Lehmann's bounds on two ¹A₁′ levels of HeH₃³⁺ (centred triangle, R = 3 bohr)

Two electrons move in the continuum around fixed nuclei: H(1), H(2) and H(3) form an equilateral triangle, at a distance R from He at its centre, where R = 3. In atomic units Ĥ = h₁ + h₂ + 1/r₁₂, with h = −∇²/2 − 2/r_He − 1/r_H(1) − 1/r_H(2) − 1/r_H(3). Energies omit the nuclear repulsion, 3·2/3 + 3·1/5.196 ≈ 2.577. The point group is D3h, with He at (0, 0, 0), H(1) at (3.00, 0, 0), H(2) at (−1.50, 2.60, 0) and H(3) at (−1.50, −2.60, 0). In the sector ¹A₁′ (totally symmetric), the levels are E₀ ≤ E₁ ≤ …, with each multiplet counted once. Enclose the lowest few together.

Energy bounds are rounded outwards (lower ones and ρ down, upper ones up), and certified gaps are rounded up. The height above E₀ and its percentage come from the printed bounds.

The states of h below −0.576 are counted by the eigenvalues above 1 of its Birman–Schwinger kernel. Expanding that in 2024 Sturmians, with a bound on the rest, shows that eigenvalue number 29 is at most 0.982, so there are only 28: 6×a₁′ + 6×e′ + 3×a₂″ + 3×e″ + a₂′. Gaussian orbitals |i⟩ approximate those, and a₂″ + 2×a₁′ + 2×e′ more, marked °, allow for correlation. Bounds on their residuals prove h ≥ Σ eᵢ|i⟩⟨i| − 0.576(1 − P), where P projects on all 35. These are the main ones used below, with their radius about the centre of charge, their mean inverse distance from each kind of centre (which shows where they sit) and their e:

orbital | √⟨r²⟩ | ⟨1/r_He⟩ | ⟨1/r_H(1)⟩ | e
1a₁′ | 0.868 | 2.00 | 0.33 | −3.0019
2a₁′ | 2.90 | 0.50 | 0.46 | −1.5868
3a₁′ | 3.1 | 0.49 | 0.36 | −1.0887
4a₁′ | 4.4 | 0.36 | 0.25 | −0.8540
5a₁′ | 4.2 | 0.28 | 0.27 | −0.8070
6a₁′ | 5.8 | 0.24 | 0.20 | −0.6118
7a₁′° | 2.9 | 1.80 | 0.31 | −0.4525

Without repulsion a configuration has its bare energy, the sum of its e. A state with an electron outside P is only known to lie above −3.0019 − 0.576 = −3.5779, a ceiling on every bound from these orbitals. Bazley's projection restores part of the repulsion: by Cauchy–Schwarz, 1/r₁₂ is at least the operator that is (Q r₁₂ Q)⁻¹ on a set Q of configurations and 0 elsewhere, so that replacement lowers every level.

Alone in Q, a configuration is lifted by 1/⟨r₁₂⟩, which is less than its true ⟨1/r₁₂⟩, while the others stay at their bare energies. The lowest few are:

sector | configuration | bare | ⟨r₁₂⟩ | bare + 1/⟨r₁₂⟩ | ⟨1/r₁₂⟩
¹A₁′ | (1a₁′)² | −3.0019 − 3.0019 = −6.0038 | 1.096 | −5.09 | 1.25
¹A₁′ | 1a₁′ 2a₁′ | −3.0019 − 1.5868 = −4.5887 | 2.842 | −4.24 | 0.470
¹A₁′ | 1a₁′ 3a₁′ | −3.0019 − 1.0887 = −4.0906 | 3.005 | −3.76 | 0.450
¹A₁′ | 1a₁′ 4a₁′ | −3.0019 − 0.8540 = −3.8559 | 4.164 | −3.62 | 0.336
¹A₁′ | 1a₁′ 5a₁′ | −3.0019 − 0.8070 = −3.8089 | 4.080 | −3.56 | 0.282
¹A₁′ | 1a₁′ 6a₁′ | −3.0019 − 0.6118 = −3.6137 | 5.571 | −3.43 | 0.235
¹A₁′ | 1a₁′ 7a₁′° | −3.0019 − 0.4525 = −3.4544 | 2.310 | −3.02 | 1.05

That projection supplies a ρ ≤ Eₙ. Take the lowest n Ritz functions ψ of K correlated Gaussians, with upper bounds λ and residuals r = (Ĥ − λ)ψ. If their matrix of (Ĥ − x)(Ĥ − ρ) has k negative eigenvalues, then at least k levels lie between x and ρ, so Eₙ₋ₖ > x. That is Lehmann's bound. Even with half its kinetic energy, h is certified to stay above −6. So with T the electrons' kinetic energy and any s > 0, Ĥ + c ≥ (T + s)/2 for c = 12 + s/2. Dividing the product by Ĥ + c gives a weighted bound, in which (ρ + c)μ takes the place of ‖r‖² when x is near λ, for a certified μ ≥ 2⟨r|(T + s)⁻¹|r⟩. For comparison, "one by one" estimates the gap from applying that to single functions from the top down, each taking as its ρ the better of the result for the level above and Bazley's bound on it.

¹A₁′ has 8·9/2 (a₁′⊗a₁′) + 8·9/2 (e′⊗e′) + 4·5/2 (a₂″⊗a₂″) + 3·4/2 (e″⊗e″) + 1·2/2 (a₂′⊗a₂′) = 89 configurations. With Q made from the lowest orbitals:

orbitals | size of Q | E₀ ≥ | E₁ ≥ | E₂ ≥
1 | 1 | −5.0913 | −4.5887 | −4.0906
3 | 2 | −5.0899 | −4.5887 | −4.0906
4 | 4 | −5.0733 | −4.2091 | −4.0906
5 | 5 | −5.0716 | −4.2088 | −4.0906
8 | 10 | −5.0571 | −4.2047 | −3.8559
13 | 18 | −5.0493 | −4.1942 | −3.8089
18 | 30 | −5.0478 | −4.1936 | −3.7298
28 | 55 | −5.0445 | −4.1932 | −3.7246
30 | 66 | −5.0011 | −4.1784 | −3.7186
35 | 89 | −4.9845 | −4.1749 | −3.7167

Take n = 2, ρ = −3.717, s = 5 and c = 14.5. In brackets is each Ritz value's gap to its weighted lower bound, with both rounded outwards:

K | λ₀ | λ₁ | seconds
8 | −4.879 (0.586) | −4.124 (0.969) | 0.5
16 | −4.905 (0.091) | −4.148 (0.265) | 1.0
32 | −4.9094 (0.0089) | −4.153 (0.052) | 2.8
64 | −4.90983 (0.00096) | −4.1544 (0.0051) | 8.7
128 | −4.909874 (0.000091) | −4.15450 (0.00041) | 37
256 | −4.9098782 (0.0000096) | −4.154507 (0.000056) | 130

At K = 256, the certified gaps compare with the estimates from the matrix's diagonal alone:

level | ‖r‖²/(ρ − λ) | unweighted gap | μ(ρ + c)/(ρ − λ) | weighted gap | one by one
E₀ | 0.0710/1.1928782 ≈ 0.060 | 0.060 | 1.05×10⁻⁶·10.783/1.1928782 ≈ 9.5×10⁻⁶ | 0.0000096 | 1.4×10⁻⁵
E₁ | 0.0628/0.437507 ≈ 0.14 | 0.15 | 2.26×10⁻⁶·10.783/0.437507 ≈ 5.6×10⁻⁵ | 0.000056 | 5.6×10⁻⁵

level | leading configurations (uncertified) | best enclosure | height above E₀
E₀ | (1a₁′)² 91%, 1a₁′ 2a₁′ 5% | [−4.9098878, −4.9098782] | —
E₁ | 1a₁′ 2a₁′ 86%, 1a₁′ 3a₁′ 6% | [−4.154563, −4.154507] | [0.7553152, 0.7553808] (±0.0043%)